An electron in a layer with image forces and an electric field: hypervirial bounds

In effective atomic units, H = −½ d²/dz² − 0.25/z + 0.01z acts in the 1D continuum region 0 < z < 10, with ψ = 0 on both walls. The 1/z term is the attraction to an image charge. The electric force is 0.01, towards the left wall. Use moments of the density to locate E, the lowest level, and its force on the wall at z = R = 10, meaning −∂E/∂R at fixed potential.

Bounds, including intermediate ones, are rounded outwards (lower ones down, upper ones up), and the e at which the search starts is rounded down. Gaps come from the printed numbers.

With z = 10x and e = 200E, u = ψ obeys −u″ + Qu = eu, where Q = −5/x + 20x. Let ∫u² dx = 1 and w = u′(1)². For g(0) = 0, the commutator with g∂ + ∂g gives ⟨Dg⟩ = g(1)w, where Dg = ½g‴ + 2(e − Q)g′ − Q′g. So
  g = x: w = 2e + 5⟨1/x⟩ − 60⟨x⟩
  g = x²: w = 4e⟨x⟩ + 15 − 100⟨x²⟩
  g = x³: w = 6e⟨x²⟩ + 3 + 25⟨x⟩ − 140⟨x³⟩
  g = x⁴: w = 8e⟨x³⟩ + 12⟨x⟩ + 35⟨x²⟩ − 180⟨x⁴⟩
  g = x⁵: w = 10e⟨x⁴⟩ + 30⟨x²⟩ + 45⟨x³⟩ − 220⟨x⁵⟩
  g = x⁶: w = 12e⟨x⁵⟩ + 60⟨x³⟩ + 55⟨x⁴⟩ − 260⟨x⁶⟩
  g = x⁷: w = 14e⟨x⁶⟩ + 105⟨x⁴⟩ + 65⟨x⁵⟩ − 300⟨x⁷⟩
If Dg > 0 inside and g(1) ≤ 0, the two sides have opposite signs, so no level has that e. Dg is linear in e, so checking two energies excludes all between. The windows below are placed knowing the levels, from local-energy bounds.

The term 0.01z is at least 0. Removing the wall at z = 10 lowers every level, to the Coulomb level n = 1, so E ≥ −0.25²/(2·1²) = −0.03125. The search therefore starts at e = −7.

g = 6x − 73x² + 227x³ − 326x⁴ + 228x⁵ − 64x⁶ has g(1) = −2 and
  x·Dg = e(12x − 292x² + 1362x³ − 2608x⁴ + 2280x⁵ − 768x⁶) + 30 − 414x + 1403x² + 2730x³ − 25360x⁴ + 55160x⁵ − 50160x⁶ + 16640x⁷.
At e = −7 that is 30 − 498x + 3447x² − 6804x³ − 7104x⁴ + 39200x⁵ − 44784x⁶ + 16640x⁷, which stays above 3 on 0 < x < 1, coming closest near x = 0.53.
At e = −1 that is 30 − 426x + 1695x² + 1368x³ − 22752x⁴ + 52880x⁵ − 49392x⁶ + 16640x⁷, which stays above 0.49 on 0 < x < 1, coming closest near x = 0.49.
This excludes −7 ≤ e ≤ −1.

g = x − 24x² + 100x³ − 194x⁴ + 203x⁵ − 112x⁶ + 26x⁷ has g(1) = 0 and
  x·Dg = e(2x − 96x² + 600x³ − 1552x⁴ + 2030x⁵ − 1344x⁶ + 364x⁷) + 5 − 60x + 112x² + 1700x³ − 11585x⁴ + 31490x⁵ − 42970x⁶ + 29120x⁷ − 7800x⁸.
At e = −1 that is 5 − 62x + 208x² + 1100x³ − 10033x⁴ + 29460x⁵ − 41626x⁶ + 28756x⁷ − 7800x⁸, which stays above 0.2 on 0 < x < 1, coming closest near x = 0.40.
At e = 0 that is 5 − 60x + 112x² + 1700x³ − 11585x⁴ + 31490x⁵ − 42970x⁶ + 29120x⁷ − 7800x⁸, which stays above 0.13 on 0 < x < 1, coming closest near x = 0.36.
This excludes −1 ≤ e ≤ 0.

g = −7x² + 45x³ − 109x⁴ + 129x⁵ − 76x⁶ + 18x⁷ has g(1) = 0 and
  x·Dg = e(−28x² + 270x³ − 872x⁴ + 1290x⁵ − 912x⁶ + 252x⁷) + 30x − 183x² + 755x³ − 5055x⁴ + 17330x⁵ − 27210x⁶ + 19760x⁷ − 5400x⁸.
At e = 11 that is 30x − 491x² + 3725x³ − 14647x⁴ + 31520x⁵ − 37242x⁶ + 22532x⁷ − 5400x⁸, which stays above 0.85x on 0 < x < 1, coming closest near x = 0.47.
At e = 17 that is 30x − 659x² + 5345x³ − 19879x⁴ + 39260x⁵ − 42714x⁶ + 24044x⁷ − 5400x⁸, which stays above 0.2x on 0 < x < 1, coming closest near x = 0.76.
This excludes 11 ≤ e ≤ 17.

Local-energy bounds show that the lowest level is the only one between e = 0 and 11, with the next Δ ≈ 30.3 higher. For each degree of g, linear programs extend chains of excluded windows inwards from those two values until the steps become small, each aimed part of the way to the known level and checked exactly. On what is left, any g with g(1) = 1 puts w between the extremes of Dg.
degree | new windows | e ≥ | e ≤ | gap/Δ | w ≥ | w ≤ | seconds
4 | 0 | 0 | 11 | 0.36 | 0 | 12 | 0.06
6 | 0 | 0 | 11 | 0.36 | 0 | 11 | 0.08
8 | 8 | 1.5 | 5.5 | 0.13 | 2.8 | 5.3 | 0.2
10 | 15 | 2.8 | 4.3 | 0.050 | 3.50 | 4.33 | 0.4
12 | 16 | 3.17 | 4.02 | 0.028 | 3.68 | 4.18 | 0.6
14 | 11 | 3.26 | 3.86 | 0.020 | 3.73 | 4.08 | 0.6
16 | 4 | 3.35 | 3.84 | 0.016 | 3.78 | 4.08 | 0.4
The best of these give 0.0167 ≤ E ≤ 0.0192, and the force w/(2R³) = w/2000 lies between 0.00189 and 0.00204.

The eigenfunction has e ≈ 3.5209, ⟨1/x⟩ ≈ 3.7450, ⟨x⟩ ≈ 0.36470 and ⟨x²⟩ ≈ 0.16251 (uncertified), so the first relation reads w ≈ 7.0418 + 18.7250 − 21.8820 ≈ 3.88.